Beyond T2 with three-electron density matrices: chlorotrifluoromethane (CClF₃) with C–F at 1.9 Å, (6e, 6o)

The model geometry is C3v, with these bond lengths in Å: each C–F 1.32; C–Cl 1.77. Angle: F1–C–F2 108°. From there C–F1, C–F2 and C–F3 are set to 1.9 Å, the pieces moving rigidly. H is the Coulomb Hamiltonian of 6 electrons in the 6 natural orbitals of a ¹A′ CASSCF/6-31G solution, with 22 inner orbitals (15 a′, 7 a″) kept full. This finite model is defined by its integrals in double precision, and its lower bounds say nothing about the continuum.

Orbitals (Cs labels; main atomic weights):
1 (a′): σ(C–F); F 2p 44%, C 2s 32%
2 (a′): σ(C–F1); F1 2p 47%, C 2p 28%
3 (a″): σ(C–F2, C–F3); F2/F3 2p 70%, C 2p 28%
4 (a′): σ*(C–F); F 2p 55%, C 2s 28%
5 (a′): σ*(C–F1); C 2p 64%, F1 2p 20%
6 (a″): σ*(C–F2, C–F3); C 2p 64%, F2/F3 2p 30%

The determinant Φ with occupations |222000⟩ lies at −795.1577 hartree. E is H's lowest singlet eigenvalue, in millihartree (mEh) from there, and −E will be called the correlation energy. How much of the gap that the two-electron conditions leave do the four three-electron conditions close, and which of them matter?

Energy bounds are rounded outwards (lower ones down, upper ones up). The gaps and percentages that follow come from the printed numbers, except the last sentence's shares, which are rounded to add up to 100%.

⟨H⟩ is linear in the one- and two-electron density matrices (the moments), so its minimum under conditions that every state obeys is a lower bound, here certified in interval arithmetic. The minimizing moments are called the optimum. With annihilators a, occupations n = a†a and their total N, ⟨B†B⟩ ≥ 0 for any linear combination B of monomials aa (D), a†a† (Q) or a†a (G). For aaa (T1) or a†aa (T2), the three-electron terms cancel in ⟨B†B + BB†⟩ ≥ 0. The moments are spin-invariant, and obey the sum rules ⟨X(N − 6)⟩ = ⟨XS_z⟩ = 0 for X = 1 or a†a.

Full CI (95 ¹A′ functions) gives a state Ψ with the leading weights |222000⟩ 0.736, |112110⟩ 0.036, |121101⟩ 0.036, |220200⟩ 0.024, |202200⟩ 0.024, |211101⟩ 0.022. Ψ proves E ≤ −234.1649 and is numerically exact, so a lower bound's gap to that is its own slack. With two-electron moments alone:
conditions | E ≥ | gap | gap over −E | seconds
DQG | −246.44 | 12.2751 | 5.2% | 0.2
DQG+T1 | −238.03 | 3.8651 | 1.7% | 0.2
DQG+T1+T2 | −235.032 | 0.8671 | 0.37% | 1.2

T1 and T2 each ask only that a sum of two squares be positive. With three-electron moments as further unknowns, each square can be held positive alone: ⟨B†B⟩ ≥ 0 for B of type aaa (D3) and a†a†a† (Q3), which add up to T1, and a†aa (E3) and a†a†a (F3), which add up to T2. The sum rules, now also with X = a†a†aa, tie the 20 electron triples to the 15 pairs. The unknowns grow from 204 to 1,579, and the new conditions are matrices of these sizes, by spatial symmetry.
operators | a′ | a″
D3, Q3, spin 1/2 | 36 | 34
D3, Q3, spin 3/2 | 8 | 12
E3, F3, spin 1/2 | 112 | 104
E3, F3, spin 3/2 | 44 | 46

Each line below adds some of them to DQG+T1+T2. An eigenvalue is the least value of a condition's mean square over B with coefficients of norm 1, and the last column has those below −10⁻⁵ of the conditions left out, at the optimum found. That optimum is uncertified. Its three-electron moments do not enter ⟨H⟩ and need not be unique, so one violated inequality can sometimes be mended at no cost, even where the whole condition cannot.
added | E ≥ | gap over −E | share of the DQG+T1+T2 gap closed | seconds | eigenvalues
D3 and Q3 | −234.971 | 0.34% | 7.0% | 7.0 | E3 −0.010, F3 −0.011
E3 | −234.3033 | 0.059% | 84% | 9.0 | D3 −0.00003, Q3 −0.00048, F3 −0.00054
F3 | −234.3504 | 0.079% | 79% | 7.5 | D3 −0.00034, Q3 −0.00002, E3 −0.00064
E3 and F3 | −234.1935 | 0.012% | 97% | 7.7 | D3 −0.00001
all four | −234.1884 | 0.010% | 97% | 11 | –

With D3 and Q3, the optimum violates F3, for example on orbitals 1 [σ(C–F)], 2 [σ(C–F1)], 3 [σ(C–F2, C–F3)], 4 [σ*(C–F)] and 5 [σ*(C–F1)]. Take B₁ = a†₃↑a†₅↑a₂↓, B₂ = a†₃↑a†₄↑a₁↓, B₃ = a†₂↑a†₃↑a₅↓ and B₄ = a†₁↑a†₃↑a₄↓.
rounded mean of | Ψ | optimum
B₁†B₁ = n₂↓(1−n₃↑)(1−n₅↑) = n₂↓ − n₂↓n₃↑ − n₂↓n₅↑ + n₂↓n₃↑n₅↑ | 0.0716 | 0.0730
B₂†B₂ = n₁↓(1−n₃↑)(1−n₄↑) | 0.0390 | 0.0399
B₃†B₃ = (1−n₂↑)(1−n₃↑)n₅↓ | 0.0065 | 0.0058
B₄†B₄ = (1−n₁↑)(1−n₃↑)n₄↓ | 0.0050 | 0.0045
B₁†B₂ = −(1−n₃↑)a†₂↓a†₄↑a₅↑a₁↓ | 0.0067 | 0.0059
B₁†B₃ = (1−n₃↑)a†₂↑a†₂↓a₅↓a₅↑ | −0.0161 | −0.0161
B₁†B₄ = −(1−n₃↑)a†₁↑a†₂↓a₅↑a₄↓ | −0.0073 | −0.0075
B₂†B₃ = −(1−n₃↑)a†₁↓a†₂↑a₅↓a₄↑ | −0.0082 | −0.0083
B₂†B₄ = (1−n₃↑)a†₁↑a†₁↓a₄↓a₄↑ | −0.0090 | −0.0093
B₃†B₄ = −(1−n₃↑)a†₁↑a†₅↓a₄↓a₂↑ | 0.0023 | 0.0004
For B = B₁ + B₂ + 3B₃ + 3B₄, the last column gives ⟨B†B⟩ = 0.0730 + 0.0399 + 9×0.0058 + 9×0.0045 + 2×0.0059 − 6×0.0161 − 6×0.0075 − 6×0.0083 − 6×0.0093 + 18×0.0004 = −0.0226, against 0.0253 in Ψ. T2 lets this pass, because the optimum's ⟨BB†⟩ is about 12, which makes up for it. Imposing this 4×4 block alone gains next to nothing.

The optima can be compared with Ψ. In this selection, n with no arrow counts both spins, and S is an orbital's spin.
rounded mean of | Ψ | all four | DQG+T1+T2 | DQG
n₁ | 1.864 | 1.864 | 1.863 | 1.847
n₂, n₃ | 1.780 | 1.780 | 1.777 | 1.773
n₄ | 0.273 | 0.273 | 0.275 | 0.277
n₅, n₆ | 0.151 | 0.152 | 0.154 | 0.164
a†₄↑a†₄↓a₂↓a₂↑ | −0.145 | −0.145 | −0.145 | −0.162
a†₅↑a†₅↓a₂↓a₂↑ | −0.145 | −0.145 | −0.146 | −0.171
a†₄↑a†₄↓a₁↓a₁↑ | −0.109 | −0.109 | −0.109 | −0.120
S₄·S₅ | −0.046 | −0.046 | −0.046 | −0.043
S₁·S₂ | −0.033 | −0.033 | −0.033 | −0.028

So −234.1884 ≤ E ≤ −234.1649. The three-electron conditions divide the gap by about 0.8671/0.0235 = 37, for 9.2 times the run time. What is left is the sum of the certificate's squares in Ψ. In the one found, before rounding, F3 holds 48%, E3 holds 45%, D3 holds 4% and Q3 holds 3%.